Diffusion coefficient of an exclusion process with neighbour-dependent hopping

Each site of an infinite chain is empty (0) or holds a particle (1). Strings of adjacent sites change at these rates:
0100 ⇌ 0010: 4 both ways
0101 ⇌ 0011: 1 both ways
1100 ⇌ 1010: 1 both ways
In equilibrium the sites are independent, and 0, 1 have probabilities 3/4, 1/4. Particles are conserved, so there is no gap: if nothing else is conserved, hydrodynamics predicts that a wave of small wave number k relaxes at the rate Dk². Bound the Green–Kubo coefficient D.

Bounds are rounded outwards (lower ones down, upper ones up). Percentages come from the printed bounds, and the one after “at least” is rounded down.

The density is 1/4, and the particle number's variance per site is χ = 3/16. By the Varadhan–Spohn formula, Dχ is the infimum of ΣPc(d + δG)². The sum is over the forward moves, of probability P, rate c and particle displacement d, and δG is the change in any weighted count G of local patterns. G = 0 gives Dχ ≤ (27/256)(4) + (9/256) + (9/256) = 63/128, so D ≤ 21/8.

Upper bounds. Let N count a pattern, with * for any site. Scaling one count optimally removes b²/A, where b = ΣPc·d·δG and A = ΣPc·δG². For G = N(1*11) − N(11*1), the flux Pc, in units of 1/32768, splits by (d, δG) as (1, −1): 945, (1, 0): 13428, (1, 1): 1701, (1, 2): 54. The distinct gains from a pattern of up to 4 sites that contains no 0, alone or less its mirror image:
G | b | A | D ≤
N(1*11) | 27/2048 | 351/8192 | 2.604
N(1*11) − N(11*1) | 27/1024 | 0.08734 | 2.583

Lower bounds. Take other reversible rates a, of either sign, on the same moves, such that forward minus backward rates in a window equal h(window less its last site) − h(window less its first). Then ΣPa·δG = 0 for every G, and Cauchy–Schwarz gives Dχ ≥ (ΣPad)²/Σ(Pa²/c).
With each rule padded to 4 sites, take a = 2 for 0100→0010, 1 for 0101→0011, 1 for 1100→1010. Then h = 2[*1*] − [*11] + [1*1] − [11*], where brackets test a pattern. So Dχ ≥ (9/32)²/(45/256), and D ≥ 12/5.
With each rule padded to 6 sites, take a = 7 for 001000→000100, 6 for 001001→000101, 6 for 101000→100100, 5 for 101001→100101, 3 for 001010→000110, 3 for 001011→000111, 2 for 101010→100110, 2 for 101011→100111, 3 for 011000→010100, 2 for 011001→010101, 3 for 111000→110100, 2 for 111001→110101. Then h = 7[**1**] − [**1*1] − 4[**11*] + [**111] + [*1**1] + 3[*1*1*] − [*1*11] − 4[*11**] + [*111*] + [1**1*] − [1*1**] − [11*1*] + [111**]. So Dχ ≥ (225/256)²/(1.669), and D ≥ 2.468.

Optimizing over all patterns, or all such rates, within a window:
sites | independent choices of a | D ≥ | D ≤ | seconds
2 | – | – | 2.625 | <0.01
3 | – | – | 2.625 | <0.01
4 | 1 | 2.400 | 2.583 | <0.01
5 | – | – | 2.5719 | <0.01
6 | 2 | 2.470 | 2.5691 | 0.02
7 | – | – | 2.5683 | 0.2
8 | 5 | 2.556 | 2.5680 | 0.6
10 | 14 | 2.5637 | – | 1

So 2.5637 ≤ D ≤ 2.5680, a width of 0.17% of the upper bound. The uncorrelated estimate G = 0 is too high by at least 2.2%. With the same rates at other densities (a on 8 sites, G on 7):
density | bound from G = 0 | D ≥ | D ≤
1/28 | 3.789 | 3.785 | 3.786
1/10 | 3.420 | 3.400 | 3.406
1/2 | 1.500 | 1.412 | 1.420
3/4 | 0.6250 | 0.5883 | 0.5895